Is there a gap in a four-state chain with the moves 10 ↔ 20 and 13 ↔ 32?

Each site of an infinite chain has the states |0⟩, |1⟩, |2⟩, |3⟩, and H = Σhᵢ, where hᵢ acts on 2 consecutive sites as P₁ + P₂ + P₃, with orthogonal projectors on
P₁: 2|10⟩ − 3|20⟩
P₂: |13⟩ − 3|32⟩
P₃: the span of |01⟩, |21⟩
Bound Δ, the infimum of the positive spectrum over all finite defects and domain walls between zero-energy states.

All bounds are rounded outwards (lower ones down, upper ones up). The percentage width comes from the printed bounds.

The moves conserve the counts N(1) + N(2) and N(3). Up to period 3, the repeating patterns on which no term acts are 0, 1, 2, 3, 03, 003, 023, 033 and 123.

Upper bounds. H maps a finite defect in such patterns only to other shapes and positions of it, and any positive level among these is at least Δ. A search of thousands of defects for low levels gave these examples:
- …333 2 111… and …333 13 111… form a closed class, which stays in place. On it 10H = [[19,−3], [−3,1]]. Here the lowest level is (10 − 3√10)/10 ≤ 0.05132.
- …333 21 333…, …333 131 333…, …333 232 333… and …333 1332 333… form a closed class, which stays in place. On it 10H = [[20,−3,−3,0], [−3,2,0,−3], [−3,0,18,−3], [0,−3,−3,10]]. Here the lowest level is at most 0.04721, a root of 50x³ − 200x² + 200x − 9.
- …333 21 000…, …333 22 000…, …333 131 000…, …333 132 000… and …333 113 000… form a closed class, which stays in place. On it 130H = [[287,−60,−39,0,0], [−60,207,0,−39,0], [−39,0,53,−60,0], [0,−39,−60,220,−39], [0,0,0,−39,13]]. Here the lowest level is at most 0.00902593.

On 3 sites, h₁+h₂ splits the strings on which it acts into connected classes:
001 (and 8 more with this spectrum): 1
010 020 (and 1 more with this spectrum): [[17,−6], [−6,9]]/13, characteristic polynomial 13x² − 26x + 9, eigenvalues (13 − 2√13)/13, (13 + 2√13)/13
013 032 (and 1 more with this spectrum): [[11,−3], [−3,9]]/10, characteristic polynomial 10x² − 20x + 9, eigenvalues (10 − √10)/10, (10 + √10)/10
100 200 (and 5 more with this spectrum): [[4,−6], [−6,9]]/13, eigenvalues 0, 1
101 201: [[17,−6], [−6,22]]/13, eigenvalues 1, 2
113 132 322: [[1,−3,0], [−3,10,−3], [0,−3,9]]/10, eigenvalues 0, 7/10, 13/10
130 310 320: [[13,0,−39], [0,40,−60], [−39,−60,207]]/130, characteristic polynomial x(130x² − 260x + 49), eigenvalues 0, 0.211, 1.79
131 321: [[1,−3], [−3,19]]/10, characteristic polynomial 10x² − 20x + 1, eigenvalues (10 − 3√10)/10, (10 + 3√10)/10

Lower bounds. Let εₘ be the least nonzero level of m consecutive terms with open ends. Terms more than 1 apart commute, so their products are ≥ 0, and ‖h‖ ≤ 1. Squaring the block and adding its translates, as Knabe did, then gives Δ ≥ (mεₘ − 1)/(m − 1), which no length below makes positive. More flexibly, a semidefinite program makes Σᵢⱼhᵢhⱼ/(m − |i − j|) − γΣhᵢ/m + Y⊗1 − 1⊗Y ≥ 0 on the block, where Y acts on the excited states of m − 1 terms, within each class of strings that they connect. Over all translates Y cancels and only distant products are missing, so H² ≥ γH and Δ ≥ γ.
m | largest matrix | εₘ ≥ | in the class of | unknowns in Y | γ | seconds
2 | 3 | 0.0513 | 131 | 4 | fails (≈ −0.26) | 0.03
3 | 5 | 0.00902 | 1130 | 39 | fails (≈ −0.025) | 0.07
4 | 7 | 0.00902 | 11300 | 253 | 0.00892 | 1
5 | 10 | 0.00902 | 031130 | 1395 | 0.00902591 | 7

What mattered at m = 5. Each version of that inequality is limited by a worst block state (uncertified), whose products at distance 0, 1, … add up to about the best γ, in units of its energy. With Y = 0 it has 20, 37, 26, 14, 3% of its energy on successive terms (averaged over degenerate states), whereas Y forces equal shares.
version | % of its energy in the leading parts of h | products by distance | γ
Y = 0 | P₂: 44, P₃: 42, P₁: 14 | 1.000, −1.269, 0.044, ≈0, ≈0 | none
no products beyond distance 1 | P₃: 47, P₂: 41, P₁: 12 | 1.000, −1.111 | none
full | P₃: 45, P₂: 43, P₁: 12 | 1.0000, −1.0323, 0.0413, ≈0, ≈0 | 0.00902591

So 0.00902591 ≤ Δ ≤ 0.00902593, a width of under 0.001% of the upper bound.